Stacking of close-packed layers, with J₁, J₂, J₃, J₄ and K

An infinite stack of close-packed layers has each layer in position A, B or C, unlike the one below. Let σᵢ = +1 if the step to layer i is A→B, B→C or C→A, and −1 otherwise. The energy is the sum over i of w = −J₁σᵢ₋₁σᵢ − J₂σᵢ₋₂σᵢ − J₃σᵢ₋₃σᵢ − J₄σᵢ₋₄σᵢ − Kσᵢ₋₅σᵢ₋₄σᵢ₋₁σᵢ. Bound the least energy per layer, E₀, over all sequences, for (J₁, J₂, J₃, J₄, K) = (−1, −4, −1, −1, −2), (−3, −1, −2, −2, −2) and (−4, −2, −1, −1, −1).

Call a layer h if its two neighbours have the same position, and c otherwise. Then σ changes sign exactly at the h layers, so the letters fix every term. A sequence is a walk v → v′ on 16 states, the last four symbols, and w(x) is the cost of appending x. For any function u, u(v′) − u(v) telescopes, so E₀ ≥ min [w + u(v′) − u(v)] over all steps. Any cycle's mean cost is an upper bound, and the best u reaches the minimum mean cycle.

For (−1, −4, −1, −1, −2), no step is cheaper than appending h to cccc, so E₀ ≥ −1 − 4 − 1 − 1 − 2 = −9.

v | w(c) | w(h)
cccc | 9 | −9
ccch | −3 | 3
cchc | 5 | −5
cchh | 1 | −1
chcc | 7 | −7
chch | −1 | 1
chhc | 7 | −7
chhh | −1 | 1
hccc | 5 | −5
hcch | −7 | 7
hchc | 1 | −1
hchh | −3 | 3
hhcc | 3 | −3
hhch | −5 | 5
hhhc | 3 | −3
hhhh | −5 | 5

Write the state as abde, with c = +1 and h = −1. A linear program finds the best polynomial u of each degree.
Karp's algorithm finds the cycle (cchchhch) = 8H, which gives E₀ ≤ −4. Gaps are relative to the full range of the energy per layer, from the minimum to the maximum mean cycle, 13.
Degree 1, 4 coefficients: u = a − e gives E₀ ≥ −7, a gap of 23%.
Degree 2, 10 coefficients: u = (2a + 2b − 2e − ab − 3bd + be − 4de)/2 gives E₀ ≥ −4. Then no excess Δ = w + u(v′) − u(v) + 4 is negative:

v | u | Δ(c) | Δ(h)
cccc | −5/2 | 13 | 0
ccch | 5/2 | 3 | 6
cchc | 9/2 | 3 | 0
cchh | 3/2 | 3 | 0
chcc | −3/2 | 9 | 0
chch | 11/2 | 1 | 0
chhc | −1/2 | 7 | 0
chhh | −3/2 | 1 | 2
hccc | −7/2 | 10 | 5
hcch | 3/2 | 0 | 11
hchc | 7/2 | 0 | 5
hchh | 1/2 | 0 | 5
hhcc | −9/2 | 8 | 7
hhch | 5/2 | 0 | 7
hhhc | −7/2 | 6 | 7
hhhh | −9/2 | 0 | 9

Δ vanishes along hhch → hchc → chcc → hcch → cchc → chch → hchh → chhc → hhch, which repeats (cchchhch), the polytype 8H with layers ABCACBCB, so E₀ = (J₂ + 2K)/2 = −4. No other cycle ties. A cheapest fault, …(cchchhch) cchchcchchhch (cchchhch)…, pays 1 on chch → hchc. Now vary J₄ alone. As E₀ is concave, certificates at the crossings and limits (not shown) prove the whole table.

a ground state | E₀ | range
(ccch) = 8H | 2 + J₄ | J₄ ≤ −7
(cch) = 6H | (J₄ − 8)/3 | −7 ≤ J₄ ≤ −4
(cchchhch) = 8H | −4 | −4 ≤ J₄ ≤ 0
(cchch) = 15R | (−20 − J₄)/5 | 0 ≤ J₄ ≤ 5/2
(ch) = 4H | −2 − J₄ | J₄ ≥ 5/2

For (−3, −1, −2, −2, −2), no step is cheaper than appending h to cccc, so E₀ ≥ −3 − 1 − 2 − 2 − 2 = −10.

v | w(c) | w(h)
cccc | 10 | −10
ccch | 0 | 0
cchc | 2 | −2
cchh | 8 | −8
chcc | 6 | −6
chch | 4 | −4
chhc | 6 | −6
chhh | 4 | −4
hccc | 6 | −6
hcch | −4 | 4
hchc | −2 | 2
hchh | 4 | −4
hhcc | 2 | −2
hhch | 0 | 0
hhhc | 2 | −2
hhhh | 0 | 0

Karp's algorithm finds the cycle (cchchhhhch) = 10H, which gives E₀ ≤ −14/5. Gaps are relative to the full range, 64/5.
Degree 1, 4 coefficients: u = (−4b − 4d − 5e)/2 gives E₀ ≥ −5, a gap of 17%.
Degree 2, 10 coefficients: u = (2ab + be − 2a − 16b − 18d − 20e − ad − 4ae)/8 gives E₀ ≥ −17/4, a gap of 11%.
Degree 3, 14 coefficients: u = (ab + ad + abe − 4b − 5d − 6e − ae)/2 gives E₀ ≥ −4, a gap of 9.4%.
Degree 4, 15 coefficients: u = (7abe − 10a − 14b − 18d − 22e − 8bd − 8de − 9abd − 3ade − 13bde − 9abde)/10 gives E₀ ≥ −14/5. Then no excess Δ = w + u(v′) − u(v) + 14/5 is negative:

v | u | Δ(c) | Δ(h)
cccc | −107/10 | 64/5 | 12/5
ccch | −11/10 | 34/5 | 16/5
cchc | 29/10 | 2/5 | 0
cchh | −7/10 | 8 | 0
chcc | −3/2 | 22/5 | 0
chch | 21/10 | 4 | 0
chhc | −7/2 | 56/5 | 12/5
chhh | 9/2 | 26/5 | 0
hccc | −59/10 | 4 | 8/5
hcch | 17/10 | 0 | 22/5
hchc | −7/10 | 0 | 38/5
hchh | 33/10 | 0 | 0
hhcc | −11/10 | 0 | 18/5
hhch | 21/10 | 0 | 4
hhhc | 29/10 | 4/5 | 0
hhhh | 57/10 | 0 | 14/5

Δ vanishes along hhch → hchc → chcc → hcch → cchc → chch → hchh → chhh → hhhh → hhhc → hhch, which repeats (cchchhhhch), the polytype 10H with layers ABCACBCBCB, so E₀ = (J₁ + J₂ + J₃ + J₄ + 3K)/5 = −14/5. No other cycle ties. A cheapest fault, …(cchchhhhch) cchcchchhhhch (cchchhhhch)…, pays 2/5 on cchc → chcc. Now vary J₄ alone.

a ground state | E₀ | range
(chhh) = 8H | (3 + 2J₄)/2 | J₄ ≤ −23/4
(chhhh) = 15R | (3J₄ − 4)/5 | −23/4 ≤ J₄ ≤ −9/2
(cch) = 6H | (J₄ − 6)/3 | −9/2 ≤ J₄ ≤ −3
(cchchhhhch) = 10H | (J₄ − 12)/5 | −3 ≤ J₄ ≤ −1/2
(cchchhch) = 8H | −5/2 | −1/2 ≤ J₄ ≤ 1/2
(h) = 2H | −2 − J₄ | J₄ ≥ 1/2

For (−4, −2, −1, −1, −1), no step is cheaper than appending h to cccc, so E₀ ≥ −4 − 2 − 1 − 1 − 1 = −9.

v | w(c) | w(h)
cccc | 9 | −9
ccch | 1 | −1
cchc | 5 | −5
cchh | 5 | −5
chcc | 7 | −7
chch | 3 | −3
chhc | 7 | −7
chhh | 3 | −3
hccc | 7 | −7
hcch | −1 | 1
hchc | 3 | −3
hchh | 3 | −3
hhcc | 5 | −5
hhch | 1 | −1
hhhc | 5 | −5
hhhh | 1 | −1

Karp's algorithm finds the cycle (chhhh) = 15R, which gives E₀ ≤ −11/5. Gaps are relative to the full range, 56/5.
Degree 1, 4 coefficients: u = (−2b − 2d − 5e)/2 gives E₀ ≥ −4, a gap of 16%.
Degree 2, 10 coefficients: u = (ad + 7be − 33a − 53b − 71d − 89e − 5ab − 5ae − 23bd − 31de)/34 gives E₀ ≥ −43/17, a gap of 2.9%.
Degree 3, 14 coefficients: u = (ae + 3abe + 3ade − 9a − 16b − 22d − 27e − 11bd − 12de − 6bde)/10 gives E₀ ≥ −11/5. Then no excess Δ = w + u(v′) − u(v) + 11/5 is negative:

v | u | Δ(c) | Δ(h)
cccc | −48/5 | 56/5 | 4/5
ccch | −2 | 26/5 | 24/5
cchc | 0 | 18/5 | 0
cchh | 8/5 | 24/5 | 0
chcc | −18/5 | 18/5 | 0
chch | 14/5 | 4 | 0
chhc | −4/5 | 8 | 4/5
chhh | 22/5 | 14/5 | 0
hccc | −46/5 | 44/5 | 12/5
hcch | 6/5 | 0 | 18/5
hchc | 8/5 | 0 | 2/5
hchh | 18/5 | 4/5 | 0
hhcc | −2 | 0 | 2/5
hhch | 24/5 | 0 | 0
hhhc | 2 | 16/5 | 0
hhhh | 26/5 | 0 | 6/5

Δ vanishes along hhhh → hhhc → hhch → hchh → chhh → hhhh, which repeats (chhhh), the polytype 15R with layers ABCBCBCACACABAB, so E₀ = (3J₁ − J₂ − J₃ + 3J₄ − K)/5 = −11/5. Other cycles, such as (cchchhhhch) = 10H, have no excess either. In all, 11 steps on 10 states lie on such cycles. The largest eigenvalue of their adjacency matrix is the root 1.1010 of x¹⁰ − x⁵ − 1, whose logarithm, 0.096, is the residual entropy per layer. Now vary J₂ alone.

a ground state | E₀ | range
(ch) = 4H | 2 + J₂ | J₂ ≤ −13/2
(chchh) = 10H | (3J₂ − 3)/5 | −13/2 ≤ J₂ ≤ −4
(cchchhch) = 8H | (J₂ − 2)/2 | −4 ≤ J₂ ≤ −8/3
(cchchhhhch) = 10H | (J₂ − 9)/5 | −8/3 ≤ J₂ ≤ −2
(chhhh) = 15R | (−13 − J₂)/5 | −2 ≤ J₂ ≤ −1/2
(h) = 2H | −3 − J₂ | J₂ ≥ −1/2